Three-index conditions on a few orbitals: BeF⁻ at 1.7 Å, (8e, 7o)

The bond is stretched from 1.44 to 1.7 Å. H is the Coulomb Hamiltonian of 8 electrons in the 7 natural orbitals of a ¹A₁ CASSCF/cc-pVDZ solution, with 3 inner orbitals (3 a₁) kept full. This finite model is defined by its integrals in double precision, and its lower bounds say nothing about the continuum.

Orbitals (C2v labels; main atomic weights; outer means beyond the valence shells):
1 (a₁): F 2sσ
2 (b₁), 3 (b₂): F 2pπ
4 (a₁): σ on F; F 2p 87%
5 (a₁): partly outer F pσ
6 (b₁), 7 (b₂): outer F pπ

The determinant Φ with occupations |2222000⟩ lies at −114.0842 hartree. E is H's lowest singlet eigenvalue, in millihartree (mEh) from there, and −E will be called the correlation energy. On which orbitals must T1 and T2′ be imposed to mend the DQG lower bound?

Energy bounds are rounded outwards (lower ones down, upper ones up). The gaps and percentages that follow come from the printed numbers.

⟨H⟩ is linear in the one- and two-electron density matrices (the moments), so its minimum under conditions that every state obeys is a lower bound, here certified in interval arithmetic. The minimizing moments are called the optimum. With annihilators a, occupations n = a†a and their total N, ⟨B†B⟩ ≥ 0 for any linear combination B of monomials aa (D), a†a† (Q) or a†a (G). For aaa (T1) or a†aa (T2), the three-electron terms cancel in ⟨B†B + BB†⟩ ≥ 0. T2′ is ⟨B†B + CC†⟩ ≥ 0, where C is of type a†aa and B adds single annihilators to it. The moments are spin-invariant, and obey the sum rules ⟨X(N − 8)⟩ = ⟨XS_z⟩ = 0 for X = 1 or a†a.

Full CI (142 ¹A₁ functions) gives a state Ψ with the leading weights |2222000⟩ 0.970, |2121110⟩ 0.0058, |2211101⟩ 0.0058, |2112011⟩ 0.0057, |2220200⟩ 0.0043, |2022020⟩ 0.0033 and occupations 1.999, 1.981, 1.981, 1.979, 0.022, 0.019, 0.019. Ψ proves E ≤ −101.096 and is numerically exact, so a lower bound's gap to that is its own slack. DQG gives E ≥ −103.15 in 0.06 s, a gap of 2.054 mEh, or 2.0% of the correlation energy.

Restricted to k orbitals, T1 and T2′ are matrices with one row for each operator, or k(2k² − k + 1) spin-adapted rows. The DQG optimum, with (uncertified) occupations 1.999, 1.980, 1.980, 1.978, 0.023, 0.020, 0.020, violates them by over 10⁻⁵ on 7 of the 21 pairs, 27 of the 35 triples and 35 of the 35 quadruples of orbitals. An eigenvalue is the least value of a condition's mean square over B with coefficients of norm 1. Each line below adds the conditions on one of the most violated sets to DQG, or on all sets of a size at once, as separate matrices.
orbitals | rows | lowest eigenvalue | E ≥ | DQG gap closed
{1,2} | 14 | −0.00013 | −103.13 | 1.0%
{1,3} | 14 | −0.00013 | −103.13 | 1.0%
{1,4,5} | 48 | −0.00027 | −102.938 | 10%
{1,2,4} | 48 | −0.00017 | −103.10 | 2.4%
{1,3,4} | 48 | −0.00017 | −103.10 | 2.4%
{1,4,5,6} | 116 | −0.00028 | −102.926 | 11%
{1,4,5,7} | 116 | −0.00028 | −102.926 | 11%
{1,2,4,5} | 116 | −0.00028 | −102.921 | 11%
{1,3,4,5} | 116 | −0.00028 | −102.921 | 11%
all pairs | 294 | – | −103.042 | 5.3%
all triples | 1680 | – | −102.916 | 11%
all quadruples | 4060 | – | −102.786 | 18%

Now grow the best of those quadruples, 1 [F 2sσ], 3 [F 2pπ], 4 [σ on F] and 5 [partly outer F pσ], by adding each time the orbital that exposes the lowest eigenvalue. The DQG optimum violates T1 on the set. Take B₁ = a₄↑a₁↓a₁↑ and B₂ = a₅↓a₅↑a₄↑ (braces are anticommutators).
rounded mean of | Ψ | DQG
{B₁†, B₁} = n₁↑n₁↓n₄↑ + (1−n₁↑)(1−n₁↓)(1−n₄↑) = 1 − n₁↑ − n₁↓ − n₄↑ + n₁↑n₁↓ + n₁↑n₄↑ + n₁↓n₄↑ | 0.98902 | 0.98856
{B₂†, B₂} = n₄↑n₅↑n₅↓ + (1−n₄↑)(1−n₅↑)(1−n₅↓) | 0.00032 | −0.00002
{B₁†, B₂} = [n₄↑ + (1−n₄↑)]a†₁↑a†₁↓a₅↓a₅↑ = a†₁↑a†₁↓a₅↓a₅↑ | −0.00696 | −0.00693
The last column's −0.00002 for B₂ is already impossible, and the cross term makes it worse. For B = B₁ + 82B₂, ⟨B†B + BB†⟩ = 0.98856 − 6724×0.00002 − 164×0.00693 = −0.28244, against 1.99926 in Ψ.
The DQG optimum violates T2′ on the set. Take B₁ = a†₁↓a₅↑a₄↓ and B₂ = a†₁↓a₅↓a₁↑.
rounded mean of | Ψ | DQG
{B₁†, B₁} = (1−n₁↓)n₄↓n₅↑ + n₁↓(1−n₄↓)(1−n₅↑) = n₁↓ − n₁↓n₄↓ − n₁↓n₅↑ + n₄↓n₅↑ | 0.00588 | 0.00596
{B₂†, B₂} = n₁↑(1−n₁↓)n₅↓ + (1−n₁↑)n₁↓(1−n₅↓) | 0.00007 | −0.00001
{B₁†, B₂} = [(1−n₁↓) + n₁↓]a†₄↓a†₅↑a₅↓a₁↑ = a†₄↓a†₅↑a₅↓a₁↑ | −0.00036 | −0.00065
The last column's −0.00001 for B₂ is already impossible, and the cross term makes it worse. For B = B₁ + 6B₂, ⟨B†B + BB†⟩ = 0.00596 − 36×0.00001 − 12×0.00065 = −0.00220, against 0.00408 in Ψ. With 116 rows on {1,3,4,5} (0.1 s), E ≥ −102.921: 11% of the DQG gap is closed.

Adding orbital 2, 6 or 7 would expose an eigenvalue of −0.00013, −0.00006 or −0.00032, so 7 [outer F pπ] is next. The previous optimum violates T1 on the enlarged set. Take B₁ = a₇↑a₁↓a₁↑ and B₂ = a₇↑a₃↓a₃↑.
rounded mean of | Ψ | optimum
{B₁†, B₁} = n₁↑n₁↓n₇↑ + (1−n₁↑)(1−n₁↓)(1−n₇↑) = 1 − n₁↑ − n₁↓ − n₇↑ + n₁↑n₁↓ + n₁↑n₇↑ + n₁↓n₇↑ | 0.00968 | 0.00999
{B₂†, B₂} = n₃↑n₃↓n₇↑ + (1−n₃↑)(1−n₃↓)(1−n₇↑) | 0.00030 | 0.00001
{B₁†, B₂} = [n₇↑ + (1−n₇↑)]a†₁↑a†₁↓a₃↓a₃↑ = a†₁↑a†₁↓a₃↓a₃↑ | 0.00065 | 0.00075
In the last column the cross term's size exceeds the Cauchy–Schwarz limit √(0.00999×0.00001) = 0.00032. For B = B₁ − 9B₂, ⟨B†B + BB†⟩ = 0.00999 + 81×0.00001 − 18×0.00075 = −0.00270, against 0.02228 in Ψ.
The previous optimum violates T2′ on the enlarged set. Take B₁ = a†₁↓a₇↑a₃↑ and B₂ = a†₁↓a₅↑a₁↑.
rounded mean of | Ψ | optimum
{B₁†, B₁} = (1−n₁↓)n₃↑n₇↑ + n₁↓(1−n₃↑)(1−n₇↑) = n₁↓ − n₁↓n₃↑ − n₁↓n₇↑ + n₃↑n₇↑ | 0.000431 | 0.000356
{B₂†, B₂} = n₁↑(1−n₁↓)n₅↑ + (1−n₁↑)n₁↓(1−n₅↑) | 0.000055 | 0.000042
{B₁†, B₂} = [(1−n₁↓) + n₁↓]a†₃↑a†₇↑a₅↑a₁↑ = a†₃↑a†₇↑a₅↑a₁↑ | −0.000076 | −0.000155
In the last column the cross term's size exceeds the Cauchy–Schwarz limit √(0.000356×0.000042) = 0.000122. For B = B₁ + 2B₂, ⟨B†B + BB†⟩ = 0.000356 + 4×0.000042 − 4×0.000155 = −0.000096, against 0.000347 in Ψ. With 230 rows on {1,3,4,5,7} (0.2 s), E ≥ −102.732: 20% of the DQG gap is closed.

Adding orbital 2 or 6 would expose an eigenvalue of −0.00009 or −0.00007, so 2 [F 2pπ] is next. The previous optimum violates T1 on the enlarged set. Take B₁ = a₄↑a₁↓a₁↑, B₂ = a₄↑a₂↓a₂↑, B₃ = a₇↑a₅↓a₃↑ and B₄ = a₅↓a₅↑a₄↑, with {B₁†, B₃} = {B₂†, B₃} = 0.
rounded mean of | Ψ | optimum
{B₁†, B₁} = n₁↑n₁↓n₄↑ + (1−n₁↑)(1−n₁↓)(1−n₄↑) = 1 − n₁↑ − n₁↓ − n₄↑ + n₁↑n₁↓ + n₁↑n₄↑ + n₁↓n₄↑ | 0.989017 | 0.988565
{B₂†, B₂} = n₂↑n₂↓n₄↑ + (1−n₂↑)(1−n₂↓)(1−n₄↑) | 0.977180 | 0.976186
{B₃†, B₃} = n₃↑n₅↓n₇↑ + (1−n₃↑)(1−n₅↓)(1−n₇↑) | 0.000418 | 0.000506
{B₄†, B₄} = n₄↑n₅↑n₅↓ + (1−n₄↑)(1−n₅↑)(1−n₅↓) | 0.000323 | 0.000134
{B₁†, B₂} = [n₄↑ + (1−n₄↑)]a†₁↑a†₁↓a₂↓a₂↑ = a†₁↑a†₁↓a₂↓a₂↑ | 0.000647 | 0.000733
{B₁†, B₄} = [n₄↑ + (1−n₄↑)]a†₁↑a†₁↓a₅↓a₅↑ = a†₁↑a†₁↓a₅↓a₅↑ | −0.006957 | −0.006915
{B₂†, B₄} = [n₄↑ + (1−n₄↑)]a†₂↑a†₂↓a₅↓a₅↑ = a†₂↑a†₂↓a₅↓a₅↑ | −0.009168 | −0.008154
{B₃†, B₄} = −[n₅↓ + (1−n₅↓)]a†₃↑a†₇↑a₅↑a₄↑ = −a†₃↑a†₇↑a₅↑a₄↑ | −0.000187 | −0.000177
For B = B₁ + B₂ + 31B₃ + 95B₄, the last column gives ⟨B†B + BB†⟩ = 0.988565 + 0.976186 + 961×0.000506 + 9025×0.000134 + 2×0.000733 − 190×0.006915 − 190×0.008154 − 5890×0.000177 = −0.243807, against 1.119084 in Ψ.
The previous optimum violates T2′ on the enlarged set. Take B₁ = n₁↑a₂↑, B₂ = n₁↓a₂↑ and B₃ = a†₁↓a₂↓a₁↑.
rounded mean of | Ψ | optimum
{B₁†, B₁} = n₁↑n₂↑ + n₁↑(1−n₂↑) = n₁↑ | 0.999727 | 0.999673
{B₂†, B₂} = n₁↓n₂↑ + n₁↓(1−n₂↑) | 0.999727 | 0.999673
{B₃†, B₃} = n₁↑(1−n₁↓)n₂↓ + (1−n₁↑)n₁↓(1−n₂↓) | 0.000059 | 0.000008
{B₁†, B₂} = n₁↑n₁↓n₂↑ + n₁↑n₁↓(1−n₂↑) = n₁↑n₁↓ | 0.999665 | 0.999613
{B₁†, B₃} = −a†₁↓a₂↓a₁↑a†₁↑a†₂↑a₁↑ = a†₁↓a†₂↑a₂↓a₁↑ | 0.000003 | 0.000052
{B₂†, B₃} = −a†₁↓a†₂↑a₁↓a†₁↓a₂↓a₁↑ = −a†₁↓a†₂↑a₂↓a₁↑ | −0.000003 | −0.000052
For B = B₁ − B₂ − B₃, the last column gives ⟨B†B + BB†⟩ = 0.999673 + 0.999673 + 0.000008 − 2×0.999613 − 2×0.000052 − 2×0.000052 = −0.000080, against 0.000171 in Ψ. With 402 rows on {1,2,3,4,5,7} (0.3 s), E ≥ −102.695: 22% of the DQG gap is closed.

Orbital 6 [outer F pπ] comes last. With 644 rows on {1,2,3,4,5,6,7} (0.6 s), E ≥ −101.315: 89% of the DQG gap is closed, and 0.219 mEh (0.22% of the correlation energy) is left.

Leaving one orbital out loses part of the full gain, from DQG to T1 and T2′ on all orbitals:
orbital | occupation in Ψ | E ≥ | share of the full gain lost
1 [F 2sσ] | 1.999 | −102.747 | 78%
2 [F 2pπ] | 1.981 | −102.699 | 75%
3 [F 2pπ] | 1.981 | −102.699 | 75%
4 [σ on F] | 1.979 | −102.857 | 84%
5 [partly outer F pσ] | 0.022 | −102.912 | 87%
6 [outer F pπ] | 0.019 | −102.695 | 75%
7 [outer F pπ] | 0.019 | −102.695 | 75%